Lattice gas on the rhombohedral lattice of chains, with a hard core, V₃ and V₄

The infinite rhombohedral lattice of chains consists of the integer points (x, y, z) with x − y ≡ z mod 3, with metric R² = 10x² + 10xy + 10y² + z². Each site has an occupation n = 0 or 1, and H = Σ V nᵢnⱼ, counting each pair once, with couplings labelled by symmetry class. No two particles may form a pair of class 1 or 2.

class | R² | example | pairs per site
1 | 9 | (0,0,0) to (0,0,3) | 1
2 | 11 | (0,0,0) to (1,0,1) | 3
3 | 14 | (0,0,0) to (0,1,2) | 3
4 | 26 | (0,0,0) to (1,0,4) | 3

Bound the least energy per site E₀ at each density θ from 0 to close packing, for (V₃, V₄) = (6, 5), (3, 1) and (4, 1).

With spatial averages θ = ⟨n⟩ and P = ⟨nᵢnⱼ⟩, the energy per site is E = 3V₃P₃ + 3V₄P₄. An inequality that holds in every state of a small cluster can be averaged over all the cluster's symmetry images. That makes it a linear constraint on these moments in any configuration, periodic or not. Below, a, b, c, … are the values on a cluster's sites, in order, and brackets give the classes of their pairs. Coexisting domains of two structures attain the chord between their points (θ, E). Kanamori's method proves a chord to be E₀ by writing E minus the chord as a sum of nonnegative terms.

For (6, 5), E = 18P₃ + 15P₄. A search of periodic cells suggests these structures, with moments (θ, P₃, P₄):
I: the empty lattice; (0, 0, 0); E = 0
II: particles only where z ≡ 0 mod 5 (5-site cell, space group R-3m); (1/5, 0, 0); E = 0
III: particles only where z ≡ 0, 2 mod 7 (7-site cell, space group R-3m); (2/7, 1/7, 0); E = 18/7
IV: particles only where z ≡ 0, 2 mod 6 (6-site cell, space group P-3m1); (1/3, 1/6, 1/6); E = 11/2
V: particles only where z ≡ 0 mod 2 (2-site cell, space group R-3m); (1/2, 1/2, 1/2); E = 33/2

Chord I–II is exact, as E = 18P₃ + 15P₄ ≥ 0.
On the 5-site cluster a (0,1,−1), b (0,0,0), c (1,0,1), d (0,1,2), e (0,0,3) [ab, ad, bc, be, cd, de excluded; ac, bd, ce in class 3; ae in 4], the integer N = a+b+c+d+e has ⟨N⟩ = 5θ and ⟨N²⟩ = 5θ + 6P₃ + 2P₄, so (N−1)(N−2) ≥ 0 gives L₁ = 1 − 5θ + 3P₃ + P₄ ≥ 0.
Chord II–III is exact, as E − (30θ − 6) = 6L₁ + 9P₄ ≥ 0.
On the parallelogram a (0,1,−1), b (0,0,0), c (0,1,2), d (0,0,3) [ab, ac, bd, cd excluded; bc in 3; ad in 4], N = a+b+c+d has ⟨N⟩ = 4θ and ⟨N²⟩ = 4θ + 2P₃ + 2P₄, so (N−1)(N−2) ≥ 0 gives L₂ = 1 − 4θ + P₃ + P₄ ≥ 0.
Chord III–IV is exact, as E − ((123/2)θ − 15) = (3/2)L₁ + (27/2)L₂ ≥ 0.
On the tetrahedron a (0,0,0), b (1,0,1), c (0,1,2), d (0,0,3) [ab, ad, bc, cd excluded; ac, bd in 3], N = a+b+c+d has ⟨N⟩ = 4θ and ⟨N²⟩ = 4θ + 4P₃, so (N−1)(N−2) ≥ 0 gives L₃ = 1 − 4θ + 2P₃ ≥ 0.
Chord IV–V is exact, as E − (66θ − 33/2) = 15L₂ + (3/2)L₃ ≥ 0.
On (0,0,0), (0,1,2) [in class 3], L₄ = ⟨b(1−a)⟩ = θ − P₃ ≥ 0.
Also 1/2 − θ = (1/2)L₃ + L₄, so V is close-packed.

So at chemical potential μ the ground state has θ = 1/5 for 0 < μ < 30, θ = 2/7 for 30 < μ < 123/2 and θ = 1/3 for 123/2 < μ < 66. A linear program at fixed θ also bounds E₀, starting from the range that the one-site moment leaves each term alone (Fréchet's inequalities). The table gives its bound at the θ of II, III, IV and V as larger clusters are admitted, and the worst gap there, relative to |E| = 33/2 of V.

θ | 1/5 | 2/7 | 1/3 | 1/2 | gap
each term alone (Fréchet) | 0 | 0 | 0 | 0 | 100%
plus L on ≤ 4 sites | 0 | 33/14 | 11/2 | 33/2 | 1.3%
plus L on ≤ 5 sites | 0 | 18/7 | 11/2 | 33/2 | 0

For (3, 1), E = 9P₃ + 3P₄. The candidates are:
I: θ = 0, E = 0
II: θ = 1/5, E = 0
IV: θ = 1/3, E = 2
V: θ = 1/2, E = 6

Chord I–II is exact, as E = 9P₃ + 3P₄ ≥ 0.
Chord II–IV is exact, as E − (15θ − 3) = 3L₁ ≥ 0.
Chord IV–V is exact, as E − (24θ − 6) = 3L₂ + 3L₃ ≥ 0.
So θ = 1/5 for 0 < μ < 15 and θ = 1/3 for 15 < μ < 24. At θ = 1/2 the linear program's bound, with Fréchet's inequalities always kept, drops from 6 to 9/2 without L₂. No other single L matters there.

For (4, 1), E = 12P₃ + 3P₄. The candidates are:
I: θ = 0, E = 0
II: θ = 1/5, E = 0
VI: particles only where z ≡ 0 mod 4 (4-site cell, space group R-3m); (1/4, 0, 1/4); E = 3/4
IV: θ = 1/3, E = 5/2
V: θ = 1/2, E = 15/2

Chord I–II is exact, as E = 12P₃ + 3P₄ ≥ 0.
Chord II–VI is exact, as E − (15θ − 3) = 3L₁ + 3P₃ ≥ 0.
Chord VI–IV is exact, as E − (21θ − 9/2) = 3L₁ + (3/2)L₃ ≥ 0.
Chord IV–V is exact, as E − (30θ − 15/2) = 3L₂ + (9/2)L₃ ≥ 0.
So θ = 1/5 for 0 < μ < 15, θ = 1/4 for 15 < μ < 21 and θ = 1/3 for 21 < μ < 30. At θ = 1/2 the linear program's bound drops from 15/2 to 6 without L₂. No other single L matters there.

The searches whose results were kept took under 0.01 s, with candidate clusters and inequalities already listed.